Lower bounds from smaller clusters, for charges (+4, −1, −1, −1, −1) of masses (10, 5, 2, 1, 1)

Five point charges move in continuous three-dimensional space, with H = Σ pᵢ²/2mᵢ + Σᵢ<ⱼ qᵢqⱼ/rᵢⱼ and ħ = 1. Particles 1 to 5 have charges +4, −1, −1, −1, −1 and masses 10, 5, 2, 1, 1. E is the bottom of the spectrum, at zero total momentum, with identical particles symmetric in space. Labels such as 12 name groups of particles. Bound E by splitting H.

Bounds are rounded outwards (lower ones down, upper ones up). Gaps, and percentages of them, come from the printed numbers.

If H is split into pieces, E is at least the sum of their ground energies. An attraction −g/r with kinetic energy νk²/2, where the momentum k is conjugate to the separation, has the ground energy −g²/(2ν). An isolated pair has ν = 1/mᵢ + 1/mⱼ:
attracting pairs | g | ν | energy alone
12 | 4 | 0.3 | −80/3
13 | 4 | 0.6 | −40/3
14, 15 | 4 | 1.1 | −80/11

Drop the repulsions (23, 24, 25, 34, 35, 45) and divide each particle's kinetic energy equally among its attractions. Rounded down, the pairs get ν₁₂ = 0.225; ν₁₃ = 0.525; ν₁₄ = ν₁₅ = 1.025, so E ≥ −½[16/0.225 + 16/0.525 + 2 × 16/1.025] ≥ −66.41. Better, particle 1 gives all to 12. Then ν₁₂ = 0.3; ν₁₃ = 0.5; ν₁₄ = ν₁₅ = 1, and E ≥ −½[16/0.3 + 16/0.5 + 2 × 16/1] ≥ −58.67.

At zero total momentum p₁ can be eliminated, and any combination Σcₙpₙ with cⱼ − cᵢ = 1 (and c₁ = 0) is conjugate to the separation of i and j. A semidefinite program picks
k₁₂ = p₂ + 0.22p₃ + 0.254p₄ + 0.254p₅, ν₁₂ = 0.297
k₁₃ = 0.057p₂ + p₃ + 0.091p₄ + 0.091p₅, ν₁₃ = 0.583
k₁₄ = 0.019p₂ + 0.027p₃ + p₄ + 0.035p₅, ν₁₄ = 1.073
k₁₅ = 0.019p₂ + 0.027p₃ + 0.035p₄ + p₅, ν₁₅ = 1.073
To three decimals, Σνk² is 0.3p₂² + 0.599p₃² + 1.098p₄² + 1.098p₅² + 0.199p₂·p₃ + 0.199p₂·p₄ + 0.199p₂·p₅ + 0.199p₃·p₄ + 0.199p₃·p₅ + 0.198p₄·p₅, and twice the kinetic energy is 0.3p₂² + 0.6p₃² + 1.1p₄² + 1.1p₅² + 0.2p₂·p₃ + 0.2p₂·p₄ + 0.2p₂·p₅ + 0.2p₃·p₄ + 0.2p₃·p₅ + 0.2p₄·p₅. Unrounded, the latter minus the former is positive semidefinite. So E ≥ −½[16/0.297 + 16/0.583 + 2 × 16/1.073] ≥ −55.57.

A triple can also keep part of a repulsion. Each takes a positive part of the kinetic form, which fixes its three ν (rounded here, with their shares of the isolated values; the rest of each is spent in triples that lack that pair). Its energy is at least inf (hφ)/φ for its Hamiltonian h and any φ > 0 (Barta). Here log φ is a polynomial of 255 terms in compactified distances, and Bernstein expansions verify the infimum. With optimized shares:
123: potential −2.64/r₁₂ − 2.12/r₁₃ + 1/r₂₃, with ν₁₂ = 0.1973 (66%), ν₁₃ = 0.2791 (47%), ν₂₃ = 0.3248 (46%). Its pair 12 alone would have −17.66, and the triple is above −20.675.
124 (and likewise 125): potential −0.68/r₁₂ − 1.32/r₁₄ + 1/r₂₄, with ν₁₂ = 0.05118 (17%), ν₁₄ = 0.23149 (21%), ν₂₄ = 0.20889 (17%). Its pair 12 alone would have −4.517, and the triple is above −4.835.
134 (and likewise 135): potential −0.94/r₁₃ − 1.52/r₁₄ + 1/r₃₄, with ν₁₃ = 0.1593 (27%), ν₁₄ = 0.4338 (39%), ν₃₄ = 0.4638 (31%). Its pair 13 alone would have −2.773, and the triple is above −3.276.
145: potential −1.16/r₁₄ − 1.16/r₁₅ + 1/r₄₅, with ν₁₄ = 0.4218 (38%), ν₁₅ = 0.4218 (38%), ν₄₅ = 0.6606 (33%). Its pair 14 alone would have −1.595, and the triple is above −1.822.
So E ≥ −20.675 − 2 × 4.835 − 2 × 3.276 − 1.822 ≥ −38.72.

From above, 300 correlated Gaussians give E ≤ −38.33, in ball arithmetic. Relative to that energy:
pieces | E ≥ | gap | seconds
pairs, equal shares | −66.41 | 73% | –
pairs, tuned shares | −58.67 | 53% | –
pairs, mixed momenta | −55.57 | 45% | 0.04
triples | −38.72 | 1.0% | 70
Thus −38.72 ≤ E ≤ −38.33, from the row for triples. Triples close 98% of the gap that pairs leave.

The rest is uncertified. The triples' own trial energies add up to −38.60, so up to about 31% of their gap comes from bounding them, and the rest from the splitting. With the repulsions dropped, the best triples would give about −55.4. In the Gaussian state the repulsion is 4.61 (23), 3.70 (24, 25), 3.22 (34, 35) and 1.06 (45), or 73% of the pairs' gap of 17.24. Each triple's mean in that state exceeds its bound. The last column is the loss, relative to |E|, of the best splitting without that triple and its copies.
triple | mean | excess, over all copies | loss without it
123 | −20.585 | 0.090 | 13%
124 (×2) | −4.775 | 0.120 | 12%
134 (×2) | −3.217 | 0.118 | 9.5%
145 | −1.770 | 0.052 | 3.0%

The relaxations' optimal ⟨1/r⟩, beside the Gaussian state's:
pairs | coupling | pairs' optimum | triples' optimum | Gaussians
12 | −4 | 13.5 | 13 | 13.1
13 | −4 | 6.86 | 5.4 | 5.41
14, 15 | −4 | 3.73 | 2.0 | 1.92
23 | +1 | dropped | 4.5 | 4.61
24, 25 | +1 | dropped | 1.8 | 1.85
34, 35 | +1 | dropped | 1.5 | 1.61
45 | +1 | dropped | 1.0 | 1.06